Rydberg blockade on an 8-site fragment of the simple cubic lattice, at detuning Δ = 0

Among 8 atoms, the blockaded pairs are 1–2, 1–4, 2–7, 3–4, 3–6, 4–5, 4–7, 5–8, 6–7, 7–8. No such pair may be doubly excited. In units of half the Rabi frequency, H = −Σ σˣᵢ − Δk on the allowed configurations, where k counts excited atoms and Δ = 0. Bound the lowest energy E₀.

Bounds, including those on Hψ/ψ, ⟨k⟩ and the cliques' levels, are rounded outwards (lower ones down, upper ones up). Widths come from the printed bounds.

Keeping the blockade only inside the cliques {1,2}, {3,4}, {5,8}, {6,7} enlarges the space, which can only lower the energy. Each clique is then a superatom whose drive grows as √size, with lowest level −√2 > −1.415, so E₀ ≥ −4×1.415 = −5.66.

Off-diagonal elements are ≤ 0, so E₀ ≥ min Hψ/ψ for any ψ > 0 (Barta). The N(k) configurations with k excitations leave at most F(k) atoms free to be excited. Take ψ = 0.71ᵏ. Then Hψ/ψ (last column) is lowest for an excited set that leaves the most free:
k | N | such a set | its free atoms | F | −k/0.71 − 0.71F ≥
0 | 1 | {} | {1…8} | 8 | −5.68
1 | 8 | {1} | {3,5,6,7,8} | 5 | −4.96
2 | 18 | {1,3} | {5,7,8} | 3 | −4.95
3 | 14 | {1,3,5} | {7} | 1 | −4.94
4 | 2 | {1,3,5,7} | {} | 0 | −5.64
So this ψ gives E₀ ≥ −5.68. From above, ψ = 0.65ᵏ weights the rows by N×0.4225ᵏ ≈ 1, 3.38, 3.21, 1.06, 0.0637. The unrounded weights give ⟨k⟩ ≥ 1.518, so E₀ ≤ −(2/0.65)⟨k⟩ ≤ −4.67.

Now let ψ be any function of k. Barta gives E₀ ≥ −5.04 if every ratio r(k) = ψ(k+1)/ψ(k) has F(k)r(k) ≤ 5.04 − k/r(k−1). Rounding each down:
  r(0) = 5.04/8 → 0.63
  r(1) = (5.04 − 1/0.63)/5 → 0.69
  r(2) = (5.04 − 2/0.69)/3 → 0.713
  r(3) = (5.04 − 3/0.713)/1 → 0.832
and finally 5.04 − 4/0.832 ≈ 0.23 ≥ 0. This is a tridiagonal eigenproblem with squared off-diagonals (k+1)F(k) = 8, 10, 9, 4. Rayleigh's upper bound replaces F(k) by its mean (k+1)N(k+1)/N(k), giving 8, 2²×18/8 ≈ 9.00, 3²×14/18 ≈ 7.00, 4²×2/14 ≈ 2.29.

Barta's and Rayleigh's bounds, each optimized separately, with parameters counted after symmetry and widths relative to the 4.73717 that driving provably gains:
  ψ(k), from the two tridiagonal eigenvalues (4 parameters): [−5.0310, −4.6869], 7.3%
  a factor per excited atom (2 parameters): [−5.6569, −4.6990], 20%
  × a function of k (5 parameters): [−4.9698, −4.7084], 5.5%
  × a factor per free atom (7 parameters): [−4.7707, −4.7359], 0.73%
  × second-neighbour pair factors (8 parameters): [−4.73759, −4.73717], 0.0089%
  eigenvector (all 43 configurations): [−4.73718, −4.73717]

Eigenvectors also give E₀ ≥ −4.3617 at Δ = −0.25 and −5.1566 at 0.25. By concavity in Δ, the ground state's ⟨k⟩ lies between 4(4.73717 − 4.3617) = 1.50188 and 4(5.1566 − 4.73717) = 1.67772.